A one-dimensional cluster A₃BC with contact forces

The real line holds three bosons A of mass 1, one particle B of mass 2 and one particle C of mass 1. H = Σpᵢ²/2mᵢ + Σgᵢⱼδ(xᵢ − xⱼ) over ten pairs (ħ = 1), where g(AA) = 0, g(AB) = 0, g(AC) = −1 and g(BC) = −3. Is A₃BC stable, and where is the bottom E of its spectrum?

Decimal bounds, including those on the margin of stability, are rounded outwards (lower ones down, upper ones up). Percentages come from the printed bounds.

A pair of reduced mass μ has the cusp exp(−κ|x|), with κ = −μg: κ(AA) = 0 × 1/2 = 0, κ(AB) = 0 × 2/3 = 0, κ(AC) = 1 × 1/2 = 1/2 and κ(BC) = 3 × 2/3 = 2. So AC is bound at −½ × 1/2 × 1 = −1/4 and BC is bound at −½ × 2 × 3 = −3.

Hall–Post: the internal kinetic energy is the sum of the pairs' relative ones with weights (mᵢ + mⱼ)/6, and each weight divides that pair's energy. That gives E ≥ −3 × (1/4)/(1/3) − 3/(1/2) = −33/4 = −8.2500.

Barta: E is at least the least Hψ/ψ of any positive ψ. The product ψ of the ten cusps cancels every δ, and decays in each gap at the rate a = Σκ of the pairs spanning it. With vᵢ = −∂ᵢ ln ψ/mᵢ, the ten orderings up to reflection have
ordering | a | v | Hψ/ψ = −Σ½mv² | probability
AAABC | 1/2, 1, 3/2, 7/2 | −1/2, −1/2, −1/2, −1, 7/2 | −15/2 | 1/14
AAACB | 1/2, 1, 3/2, 2 | −1/2, −1/2, −1/2, −1/2, 1 | −3/2 | 1/8
AABAC | 1/2, 1, 3, 7/2 | −1/2, −1/2, −1, −1/2, 7/2 | −15/2 | 1/28
AABCA | 1/2, 1, 3, 1/2 | −1/2, −1/2, −1, 5/2, 1/2 | −9/2 | 1/4
AACAB | 1/2, 1, 5/2, 2 | −1/2, −1/2, −3/2, 1/2, 1 | −5/2 | 3/40
AACBA | 1/2, 1, 5/2, 1/2 | −1/2, −1/2, −3/2, 1, 1/2 | −5/2 | 3/10
ABAAC | 1/2, 5/2, 3, 7/2 | −1/2, −1, −1/2, −1/2, 7/2 | −15/2 | 1/70
ABACA | 1/2, 5/2, 3, 1/2 | −1/2, −1, −1/2, 5/2, 1/2 | −9/2 | 1/10
ACAAB | 1/2, 3, 5/2, 2 | −1/2, −5/2, 1/2, 1/2, 1 | −9/2 | 1/40
BAAAC | 2, 5/2, 3, 7/2 | −1, −1/2, −1/2, −1/2, 7/2 | −15/2 | 1/280
The least value, in AAABC, AABAC, ABAAC and BAAAC, proves E ≥ −15/2 = −7.5000. The probabilities go as 1/Πa, and averaging gives E ≤ −15/4 = −3.7500.

The v need not be a gradient. Squaring ∂ᵢ + mᵢvᵢ proves E ≥ −max Σ½mv² whenever the separation speeds of two neighbours, before and after their exchange, add up to at least −2g: 0 for AA, 0 for AB, 2 for AC and 6 for BC. The optimum rounds to this, with v reversed and negated in mirror images.
ordering | v | Σ½mv²
AAABC | −0.47, −0.47, −0.47, −0.6, 2.61 | 4.0974
AAACB | −0.71, −0.71, −0.71, −1.15, 1.64 | 4.107
AABAC | −0.44, −0.44, −0.62, −0.49, 2.61 | 4.1041
AABCA | −0.65, −0.65, −0.94, 2.13, 1.03 | 4.105
AACAB | −0.88, −0.88, −1.62, 0.82, 1.29 | 4.0869
AACBA | −0.87, −0.87, −1.64, 1.29, 0.82 | 4.102
ABAAC | −0.43, −0.64, −0.46, −0.46, 2.61 | 4.1197
ABACA | −0.62, −0.95, −0.66, 2.11, 1.04 | 4.07935
ACAAB | −1.07, −2.11, 0.63, 0.63, 0.96 | 4.117
BAAAC | −0.65, −0.44, −0.44, −0.44, 2.6 | 4.0929
In AABCA, for instance, AA has 2 × 0 = 0, AB has −0.29 + 0.29 = 0 with ABACA, BC has 3.07 + 2.93 = 6 with AACBA and CA has −1.1 + 3.1 = 2 with AABAC. Hence E ≥ −4.1197.

For an upper bound, let the rate in a gap depend freely on the two groups that it separates: a = 0.73 for A–A₂BC, 2.7 for B–A₃C, 2.9 for C–A₃B, 1.3 for A₂–ABC, 2.9 for AB–A₂C, 3 for AC–A₂B and 1.8 for BC–A₃.
ordering | probability, rounded to sum to 1 | v | Σ½mv² | contacts Σga
AAABC | 0.1011 | −0.73, −0.57, −0.5, −0.55, 2.9 | 5.061 | −8.7
AAACB | 0.1086 | −0.73, −0.57, −0.5, −0.9, 1.35 | 2.781 | −1.8 − 8.1 = −9.9
AABAC | 0.0607 | −0.73, −0.57, −0.85, 0.1, 2.9 | 5.361 | −2.9
AABCA | 0.2410 | −0.73, −0.57, −0.85, 2.27, 0.73 | 3.994 | −9 − 0.73 = −9.73
AACAB | 0.0674 | −0.73, −0.57, −1.6, 0.2, 1.35 | 3.551 | −1.3 − 2.9 = −4.2
AACBA | 0.2493 | −0.73, −0.57, −1.6, 1.085, 0.73 | 3.153 | −1.3 − 8.7 = −10
ABAAC | 0.0272 | −0.73, −1.085, −0.1, 0.1, 2.9 | 5.659 | −2.9
ABACA | 0.1081 | −0.73, −1.085, −0.1, 2.27, 0.73 | 4.292 | −3 − 0.73 = −3.73
ACAAB | 0.0292 | −0.73, −2.27, 0.1, 0.2, 1.35 | 4.690 | −0.73 − 3 = −3.73
BAAAC | 0.0074 | −1.35, −0.2, −0.1, 0.1, 2.9 | 6.058 | −2.9
The unrounded entries give E ≤ −3.9383, and sums of 3, 8 and 24 such functions, with identical particles told apart and then symmetrized, give −3.9594, −3.9805 and −3.9895 (3.8 s).

Against E ≤ −3.9895, relative gaps are 107% for Hall–Post, 88% for Barta and 2.8% for the unrounded v, whose bound is −4.1005 (30 ms). Uncertified, the optimum's multipliers (and the trial state) give probability 0.215 (0.235) to AABCA, 0.201 (0.233) to AACBA and 0.111 (0.110) to ABACA, the trial state's three likeliest orderings, while ⟨δ⟩ is 0.35 (0.37) for AA, 0.52 (0.56) for AB, 0.70 (0.63) for AC and 2.03 (2.03) for BC.

The same bound on the fragments gives thresholds of at least −3.7246 for A + A₂BC, at least −3.3569 for A₂ + ABC, −3 for BC + A₃, at least −0.8438 for B + A₃C, at least −0.5359 for AB + A₂C, −1/4 for AC + A₂B and 0 for C + A₃B. So A₃BC is stable, by at least 0.2649, or about 6.6% of |E|.